Stability against breakup of an exciton on a neutral donor with hole mass 5 and electron mass 1 in a plane

Four point charges move in a continuous plane, with H = Σ pᵢ²/2mᵢ + Σᵢ<ⱼ qᵢqⱼ/rᵢⱼ and ħ = 1. Particles 1 to 4 have charges +1, +1, −1, −1 and masses ∞, 5, 1, 1. E is the bottom of the spectrum, with identical particles symmetric in space. Labels such as 13 name groups of particles. Is there a bound state, and by how much?

All bounds are rounded outwards (lower ones down, upper ones up), with T and the required −V rounded up. Percentages come from the printed numbers and, except the first trial function's, are rounded down.

By the HVZ theorem the continuum starts at the lowest breakup into two fragments. A trial energy proves binding only against lower bounds on those. A fragment with no attraction counts as 0, and a pair with attraction −g/r and ν = 1/mᵢ + 1/mⱼ has −2g²/ν. Triples are bounded below by a verified local energy (Barta) or by their pairs. Upper bounds come from Gaussians or from their own breakups. Rounded outwards:
13, 14: g = 1, ν = 1, energy −2
23, 24: g = 1, ν = 1.2, energy [−1.6667, −1.6666]
123, 124: [−2.2812, −2.2545], at least 12% below its pair 13
134: [−2.2576, −2.2402], at least 12% below its pair 13
234: [−1.8700, −1.8573], at least 11% below its pair 23

The breakups, up to symmetry, are:
fragments | their charges | energy
13 + 24 | 0, 0 | [−3.6667, −3.6666]
123 + 4 | +1, −1 | [−2.2812, −2.2545]
134 + 2 | −1, +1 | [−2.2576, −2.2402]
234 + 1 | −1, +1 | [−1.8700, −1.8573]
12 + 34 | +2, −2 | 0
The lowest is 13 + 24.

A first trial function is exp(−Σ aᵢⱼrᵢⱼ²), with a₁₃ = a₁₄ = 0.70, a₂₃ = a₂₄ = 0.45 and the rest zero. Its kinetic energy is Σaν ≈ (2 × 0.70 × 1 + 2 × 0.45 × 1.2) ≈ 2.48. Each ⟨1/r⟩ is √(2π/Ω), where Ω is the pair's resistance in a network of conductances aᵢⱼ: Ω₁₂ = 1.825, Ω₁₃ = Ω₁₄ = 1.149, Ω₂₃ = Ω₂₄ = 1.546, Ω₃₄ = 1.739. The potential energy is 1.855 − 2 × 2.338 − 2 × 2.016 + 1.901 ≈ −4.95. The total, about −2.47, is 33% short of −3.6667.

Sums of such Gaussians, symmetrized and with every aᵢⱼ locally optimized as a random search adds terms, under a growing cap on their widths, give in ball arithmetic the upper bounds U. Margins are relative, and rounded down.
Gaussians | U | margin below −3.6667 | seconds
1 | −3.01 | −18.0% | 0.02
3 | −3.72 | 1.45% | 0.08
8 | −4.16 | 13.4% | 0.3
20 | −4.2591 | 16.1% | 1
60 | −4.2779 | 16.6% | 2.4
200 | −4.2795 | 16.7% | 13

U first passes −3.6667 with three Gaussians. The system is bound, by at least 0.612. A separate splitting of H into triples gives E ≥ −5.519, so the binding energy is at most 1.86.

In the last trial state (⟨1/r⟩ is rounded so as to raise the energy, and ⟨r⟩ is uncertified):
pairs | qᵢqⱼ | ⟨1/r⟩ | ⟨r⟩ | ⟨r⟩ of the pair alone
12 | +1 | 1.8646 | 0.686 | –
13, 14 | −1 | 3.2729 | 0.607 | 0.500
23, 24 | −1 | 2.8313 | 0.676 | 0.600
34 | +1 | 1.7849 | 0.880 | –
Its potential energy is thus V ≤ −8.5589, and its kinetic energy is found to be T ≤ 2.4262/m₂ + 1.8972/m₃ + 1.8972/m₄. For other masses the same state, best dilated, gives E ≤ −V²/(4T). That proves binding if it's below each breakup whose fragments don't have opposite charges, since a 1/r tail binds any that do. For example:
change | T | E ≤ | those breakups ≥ | verdict
m₂ × 0.5 | 4.7649 | −3.843 | −3.429 (13 + 24) | bound
m₂ × 0.9 | 4.3336 | −4.225 | −3.637 (13 + 24) | bound
m₂ × 1.1 | 4.2356 | −4.323 | −3.693 (13 + 24) | bound
m₂ × 2 | 4.0371 | −4.536 | −3.819 (13 + 24) | bound
m₃ × 0.5 | 6.1769 | −2.964 | −2.910 (14 + 23) | bound
m₃ × 0.9 | 4.4905 | −4.078 | −3.526 (14 + 23) | bound
m₃ × 1.1 | 4.1072 | −4.458 | −3.867 (13 + 24) | bound
m₃ × 2 | 3.3311 | −5.497 | −5.667 (13 + 24) | undecided
m₃ and m₄ × 0.5 | 8.0741 | −2.268 | −1.910 (13 + 24) | bound
m₃ and m₄ × 0.9 | 4.7013 | −3.895 | −3.326 (13 + 24) | bound
m₃ and m₄ × 1.1 | 3.9347 | −4.654 | −4.004 (13 + 24) | bound
m₃ and m₄ × 2 | 2.3825 | −7.686 | −6.858 (13 + 24) | bound
At the original masses it's enough that −V ≥ 7.9228 > √(4 × 4.2797 × 3.6667). The repulsions add up to at most 3.650 and can only raise thresholds, so they could all be 17% stronger.